Spin conditions in density-matrix bounds: VP, (8e, 9o)

The bond length is set to 2.07 Å. H is the Coulomb Hamiltonian of 8 electrons in the 9 natural orbitals of a CASSCF/cc-pVDZ solution, averaged equally over ³A₁ and ¹A₁, with 15 inner orbitals (9 a₁, 3 b₁, 3 b₂) kept full. This finite model is defined by its integrals in double precision, and its lower bounds say nothing about the continuum.

Orbitals (C2v labels; main atomic weights):
1 (a₁): σ; P 3p 66%, V 3d 29%
2 (b₁), 3 (b₂): π; P 3p 57%, V 3d 41%
4 (a₁): σ on V; V 4s 78%, V 3d 15%
5 (a₁): V 3dδ
6 (b₁), 7 (b₂): π*; V 3d 58%, P 3p 40%
8 (a₁): σ*; V 3d 51%, P 3p 33%
9 (a₂): V 3dδ

The determinant Φ with occupations |222110000⟩ and unpaired spins up lies at −1283.4239 hartree. E is H's lowest triplet eigenvalue, in millihartree (mEh) from there, and −E will be called the correlation energy. How much does each way of imposing the spin tighten the lower bound, and can the bounds order the triplet and the singlet of this H?

Energy bounds are rounded outwards (lower ones down, upper ones up). The gaps and percentages that follow come from the printed numbers.

⟨H⟩ is linear in the one- and two-electron density matrices (the moments), so its minimum under conditions that every state obeys is a lower bound, here certified in interval arithmetic. The minimizing moments are called the optimum. With annihilators a, occupations n = a†a and their total N, ⟨B†B⟩ ≥ 0 for any linear combination B of monomials aa (D), a†a† (Q) or a†a (G). For aaa (T1) or a†aa (T2), the three-electron terms cancel in ⟨B†B + BB†⟩ ≥ 0. T2′ is ⟨B†B + CC†⟩ ≥ 0, where C is of type a†aa and B adds single annihilators to it.

Full CI (1,856 ³A₁ functions) gives a state Ψ with the leading weights |222110000⟩ 0.689, |212111000⟩ 0.034, |221110100⟩ 0.034, |202112000⟩ 0.032, |220110200⟩ 0.032, |211111100⟩ 0.031 and occupations 1.850, 1.783, 1.783, 0.993, 0.997, 0.216, 0.216, 0.153, 0.010. Another triplet lies only about 4.7 mEh higher, so an optimum may resemble a mixture of states more than Ψ. Ψ proves E ≤ −227.87 and is numerically exact, so a lower bound's gap to that is its own slack. The lowest singlet (¹A₁, led by |222110000⟩ 0.706, |220110200⟩ 0.032) is at most −201.20, the lowest quintet (⁵B₁, led by |221110001⟩ 0.726, |211111001⟩ 0.061) is at most −171.3 and the lowest septet (⁷B₂, led by |211110101⟩ 0.652, |201111101⟩ 0.108) is at most −93.5.

With only ⟨X(N − 8)⟩ = 0, for X = 1 or a†a, every spin is admitted. ⟨X(S_z − 1)⟩ = 0 admits every S ≥ 1. ⟨S²⟩ = 2 on spin-averaged moments admits mixtures, such as 2/3 singlet and 1/3 quintet (2/3×0 + 1/3×6 = 2). Those trial states give 2/3×(−201.20) + 1/3×(−171.3) ≈ −191.2, which is above E, so this mixture does no harm. One can also fix ⟨S²⟩ together with any S_z of the triplet. In the top component, S_z = 1, which is Ψ's and has 5 ↑ and 3 ↓ electrons, ⟨S₋S₊⟩ = 2 − 1×2 = 0, so ⟨XS₊⟩ = 0 as well.

Lower bounds on E, with gaps over the correlation energy (– was not run):
imposed | moments | DQG | DQG+T1 | DQG+T1+T2′ | seconds | ⟨S²⟩ at DQG
no spin | 498 | −268.8 (18%) | −261.4 (15%) | −238.27 (4.6%) | 0.1/0.4/3.4 | 1.90
S², averaged | 498 | −268.8 (18%) | −261.3 (15%) | −238.12 (4.5%) | 0.1/0.4/3.3 | 2.00
S_z = 1 alone | 1,279 | −258.8 (14%) | −251.2 (10%) | – | 1.2/2.5 | 2.36
S², S_z = 0 | 1,279 | −268.2 (18%) | −259.3 (14%) | – | 1.1/2.2 | 2.00
S², S_z = 1, S₊ | 1,279 | −256.5 (13%) | −248.5 (9.1%) | −232.91 (2.2%) | 1.1/2.2/18 | 2.00

The top component closes 30% of the averaged DQG gap.

With S_z = 1 alone, the DQG optimum breaks ⟨XS₊⟩ = 0 for X = a†₄↓a₄↑.
term of XS₊ | Ψ | that optimum
a†₁↑a†₄↓a₄↑a₁↓ | −0.015 | −0.021
a†₂↑a†₄↓a₄↑a₂↓ | −0.008 | −0.005
a†₃↑a†₄↓a₄↑a₃↓ | −0.008 | −0.005
n₄↓ − n₄↑n₄↓ | 0.015 | 0.067
a†₄↓a†₅↑a₅↓a₄↑ | 0.021 | 0.049
a†₄↓a†₆↑a₆↓a₄↑ | −0.002 | 0.003
a†₄↓a†₇↑a₇↓a₄↑ | −0.002 | 0.003
a†₄↓a†₈↑a₈↓a₄↑ | −0.003 | −0.001
a†₄↓a†₉↑a₉↓a₄↑ | 0.001 | 0.038
sum | −0.001 (0 before rounding) | 0.128

Even in the top component, the DQG optimum violates T1, for example on orbitals 5, 9 [V 3dδ]. For B = a₉↑a₅↓a₅↑ (braces are anticommutators), {B†, B} = n₅↑n₅↓n₉↑ + (1−n₅↑)(1−n₅↓)(1−n₉↑) = 1 − n₅↑ − n₅↓ − n₉↑ + n₅↑n₅↓ + n₅↑n₉↑ + n₅↓n₉↑ has the mean 0.002 in Ψ, but −0.031 in that optimum. Alone, this inequality gives E ≥ −256.0, closing 1.7% of the gap.

There too, the DQG optimum violates T2, for example on orbitals 2 [π] and 5, 9 [V 3dδ]. For B = a†₂↓a₉↑a₅↑, {B†, B} = (1−n₂↓)n₅↑n₉↑ + n₂↓(1−n₅↑)(1−n₉↑) = n₂↓ − n₂↓n₅↑ − n₂↓n₉↑ + n₅↑n₉↑ has the mean 0.023 in Ψ, but −0.019 in that optimum. Alone, this inequality gains next to nothing.

With averaged moments, the DQG optimum violates T1, for example on orbitals 1 [σ], 4 [σ on V] and 8 [σ*]. For B = a₈↑a₄↑a₁↑, {B†, B} = n₁↑n₄↑n₈↑ + (1−n₁↑)(1−n₄↑)(1−n₈↑) = 1 − n₁↑ − n₄↑ − n₈↑ + n₁↑n₄↑ + n₁↑n₈↑ + n₄↑n₈↑ has the mean 0.009 in the averaged Ψ, but −0.022 in that optimum.

The singlet is bounded with averaged moments and ⟨S²⟩ = 0. With the top component's bounds and the two trial energies, that encloses its height above the triplet.
conditions | singlet ≥ | at least | at most
DQG | −239.2 | −239.2 − (−227.87) = −11.33 | −201.20 − (−256.5) = 55.30
DQG+T1 | −229.6 | −229.6 − (−227.87) = −1.73 | −201.20 − (−248.5) = 47.30
DQG+T1+T2′ | −210.29 | −210.29 − (−227.87) = 17.58 | −201.20 − (−232.91) = 31.71
DQG+T1+T2′ proves that the triplet is the lower of the two in these orbitals, and the last rung pins the splitting to a width of 14.13, or 53% of the trial energies' difference.